The ground-state spin of Fe₈ as a sulfide-bridged doubly bridged double cubane

Sites 1, 2, 7, 8 are Fe³⁺ (s = 5/2); sites 3, 4, 5, 6 are Fe²⁺ (s = 2). H = Σ J Sᵢ·Sⱼ over 14 bonds (model values, cm⁻¹):
J = 400 on 1–2, 7–8
J = 100 on 1–3, 1–4, 2–3, 2–4, 3–4, 5–6, 5–7, 5–8, 6–7, 6–8
J = 50 on 3–6, 4–5
Without diagonalizing, which total spin from 0 to 18 has the least energy E(S)? M is the total Sᶻ.

Bounds are rounded outwards (lower ones down, upper ones up). Differences and the percentage come from the printed bounds.

Lieb–Mattis fails on the loop 1–2–3–1, with its 3 antiferromagnetic bonds. A best collinear state turns 2, 3, 5, 7 down and frustrates 1–4, 2–3, 5–7, 6–8, for an energy −10200 + 2×2000 = −6200 and |M| = 0.

S(A) sums the spins on the sites A, and a ⊗ b → c gives the sizes of two spins and of their sum. In a coupled state Sᵢ acts as gᵢS(A) (projection theorem), with g = 1 at first. Joining A to B adds the energy K times the product S(A)·S(B), where K = Σ J gᵢgⱼ over the bonds between them:
  Align S(3,5) to 4: g = 1/2.
  Align S(4,6) to 4: g = 1/2.
  S₁ with S₂, 5/2 ⊗ 5/2 → 0: product (0 − 8.75 − 8.75)/2 = −8.75, K = 400, energy −3500.
  S₇ with S₈, 5/2 ⊗ 5/2 → 0: product (0 − 8.75 − 8.75)/2 = −8.75, K = 400, energy −3500.
  S(3,5) with S(4,6), 4 ⊗ 4 → 0: product (0 − 20 − 20)/2 = −20, K = 2×100×(1/2)×(1/2) + 2×50×(1/2)×(1/2) = 75, energy −1500.
So min E ≤ −2×3500 − 1500 = −8500, with S = 0. A matrix-product state certifies E(0) ≤ −8522.1. Any sector with a lower bound above that is out.

Split H − 150M into solvable pieces, whose minima add up to a lower bound. M′ is a piece's own M:
  300 S₁·S₂ − 50M′ is least at 5/2 ⊗ 5/2 → 0: 300×(−8.75) − 50×0 = −2625; likewise S₇·S₈
  50 S₃·S₆ − 50M′ is least at 2 ⊗ 2 → 0: 50×(−6) − 50×0 = −300; likewise S₄·S₅
  50 S(1,2,3,4)² − 100M′ is least at spin 0: 50×0 − 100×0 = 0; likewise S(5,6,7,8)²
Bonds in several pieces get their full J: 300 + 100 = 400 on 1–2 (and bonds equivalent by symmetry). The pieces' fields total 100 + 50 = 150 on every site. Subtract the squares' s(s+1) terms, 2950. The sum is −2×2625 − 2×300 − 2950 = −8800, so at M = S, E(S) ≥ −8800 + 150S. That reaches −8522.1 at S ≈ 1.85, and excludes S ≥ 2.

A moment bound minimizes ⟨H⟩ requiring only ⟨O†O⟩ ≥ 0 for spin polynomials O of a given degree (at degree 3, scalars and vectors on connected sites), and that S² acts as S(S+1) in the moments used. Optimality adds two facts about a sector's lowest state: ⟨[H, Sᵢ·Sⱼ×Sₖ]⟩ = 0, and ⟨[O, [H, O]]⟩ ≥ 0 for O = Σ c Sᵢ·Sⱼ. Certified bounds on E(S) (costs are for S = 0), with a dash where one wasn't run:
S | multiplets | degree 1 (7 moments, <0.1 s) ≥ | degree 2 (67, <0.1 s) ≥ | + optimality (67, <0.1 s) ≥ | + degree 3 (278, 0.7 s) ≥ | trial ≤
0 | 1650 | −8800.1 | −8524.1 | −8524.1 | −8522.2 | −8522.1
1 | 4735 | −8728.6 | −8448.3 | −8448.3 | −8445.7 | −8445.6
2 | 7221 | −8585.8 | −8296.7 | – | – | –
The spins not listed are already excluded.

Degree 1 removes none; degree 2 removes S = 1. E(0) is enclosed to 0.1 cm⁻¹ (0.0012% of 8522.1). So the ground state has S = 0, as the collinear state suggests. The lowest level of another spin lies between −8445.7 + 8522.1 = 76.4 and −8445.6 + 8522.2 = 76.6 cm⁻¹ higher.

Uncertified, symmetrized ⟨Sᵢ·Sⱼ⟩ at S = 0 in the last relaxation (trial state in brackets), for one bond of each symmetry class: −8.75 (−8.75) on 1–2, 0.00 (0.00) on 1–3, −5.38 (−5.38) on 3–4, −4.46 (−4.46) on 3–6.